The one-dimensional soft-Coulomb model of H₃⁺

Two electrons on a continuous line repel by w(r) = 1/√(r² + 1), in atomic units. Fixed nuclei of charges 1, 1 and 1 at x = −1.5, 0 and 1.5 attract each with v(x) = −1/√((x + 1.5)² + 1) − 1/√(x² + 1) − 1/√((x − 1.5)² + 1). E is the lowest triplet. Nuclear repulsion is not included.

Bounds, including those on v, orbital energies and Onsager's cost, are rounded outwards (lower ones down, upper ones up). Gaps and the percentage recovered come from the printed numbers.

Cutting the line at ±9 with Neumann conditions can only lower E, and v ≥ −0.338 outside. With one or two electrons out there, their repulsion dropped and the rest bounded as below, the energy is at least −1.854 − 0.338 = −2.192 or −2 × 0.338 = −0.676. So a lower bound for |x| < 9 holds on the whole line, up to −2.192.

At the nuclei, v(0) = −1/√3.25 − 1 − 1/√3.25 = −2.109 and v(1.5) = −1/√10 − 1/√3.25 − 1 = −1.871. Inside the cuts, orbitals 1 to 6 have energies of at least −1.854, −1.381, −0.938, −0.631, −0.466, −0.364. Dropping w gives E ≥ −1.854 − 1.381 = −3.235.

Onsager: w is positive definite, so the two electrons with countercharges 0.6, 0.5 and 0.6 at −1.5, 0 and 1.5 have energy ≥ 0, self-terms included. In place of their repulsion, v becomes −0.4/√((x + 1.5)² + 1) − 0.5/√(x² + 1) − 0.4/√((x − 1.5)² + 1), at a cost of ½(2 + 0.6² + 0.5² + 0.6²)w(0) + 0.6w(1.5) + 0.36w(3) ≤ 1.932. The new levels inside the cuts give E ≥ −0.761 − 0.452 − 1.932 = −3.145, recovering 22% of w's effect (about 0.418).

A preliminary trial state gives E ≤ −2.81. Bazley's inequality w ≥ P[P(w + c)⁻¹P]⁻¹P − c holds for any projection P and shift c > 0. If P keeps the orbital products with energy under the cutoff −2.81 + c, all others stay at or above −2.81, and a finite matrix gives the bound. For the orbitals (1,2) alone, ⟨w⟩ ≈ 0.567 − 0.128 ≈ 0.439 would become 1/1.4115 − 0.3 ≈ 0.408 at c = 0.3. The cutoff −2.51 keeps (1,2) and (1,3), where 1/(w + 0.3) ≈ [[1.411, 0], [0, 1.468]]. From unrounded entries and orbital energies, H becomes [[−2.8251, 0], [0, −2.4093]], which gives −2.826. The best trial state's main configurations in the first eight orbitals have these uncertified weights.
orbitals | energy | in that matrix's lowest state | in the best trial state (hard-wall orbitals)
(1,2) | −1.854 − 1.381 = −3.235 | 1.0000 | 0.9760
(2,3) | −1.381 − 0.938 = −2.319 | left out | 0.0148
(1,4) | −1.854 − 0.631 = −2.485 | left out | 0.0072
(1,6) | −1.854 − 0.364 = −2.218 | left out | 0.0006
(2,5) | −1.381 − 0.466 = −1.847 | left out | 0.0005
(3,4) | −0.938 − 0.631 = −1.569 | left out | 0.0003
all others | – | under 0.0005 | 0.0006

Rayleigh–Ritz with walls at ±9 gives upper bounds, and gaps are relative to w's effect, 0.418.
c | cutoff | Neumann states | lower | upper | gap | time
0.3 | −2.51 | 2 | −2.826 | −2.794 | 7.7% | 30 ms
0.7 | −2.11 | 7 | −2.8188 | −2.8143 | 1.1% | 30 ms
1.5 | −1.31 | 17 | −2.8173 | −2.8159 | 0.33% | 40 ms
3 | 0.19 | 54 | −2.81695 | −2.81672 | 0.055% | 40 ms
10 | 7.19 | 237 | −2.8168854 | −2.8168814 | 0.00096% | 90 ms
At the fixed cutoff 0.19, c = 0.15 gives −2.817821, c = 1.5 gives −2.817087, c = 3 gives −2.816941 and c = 3.3 gives only the omitted states' 0.19 − 3.3 = −3.11. Altogether −2.8168854 ≤ E ≤ −2.8168814.

Moving the three nuclei gives:
spacings | nuclear repulsion | that plus E
0.5, 0.5 | 2w(0.5) + w(1) = 2.4960 | [−0.63133, −0.63132]
1, 1 | 2w(1) + w(2) = 1.8614 | [−1.12798, −1.12797]
1.5, 1.5 | 2w(1.5) + w(3) = 1.42562816 | [−1.3912573, −1.3912532]
2, 2 | 2w(2) + w(4) = 1.1370 | [−1.49963, −1.49962]
3, 3 | 2w(3) + w(6) = 0.7969 | [−1.51485, −1.51484]
The total falls at each step outwards.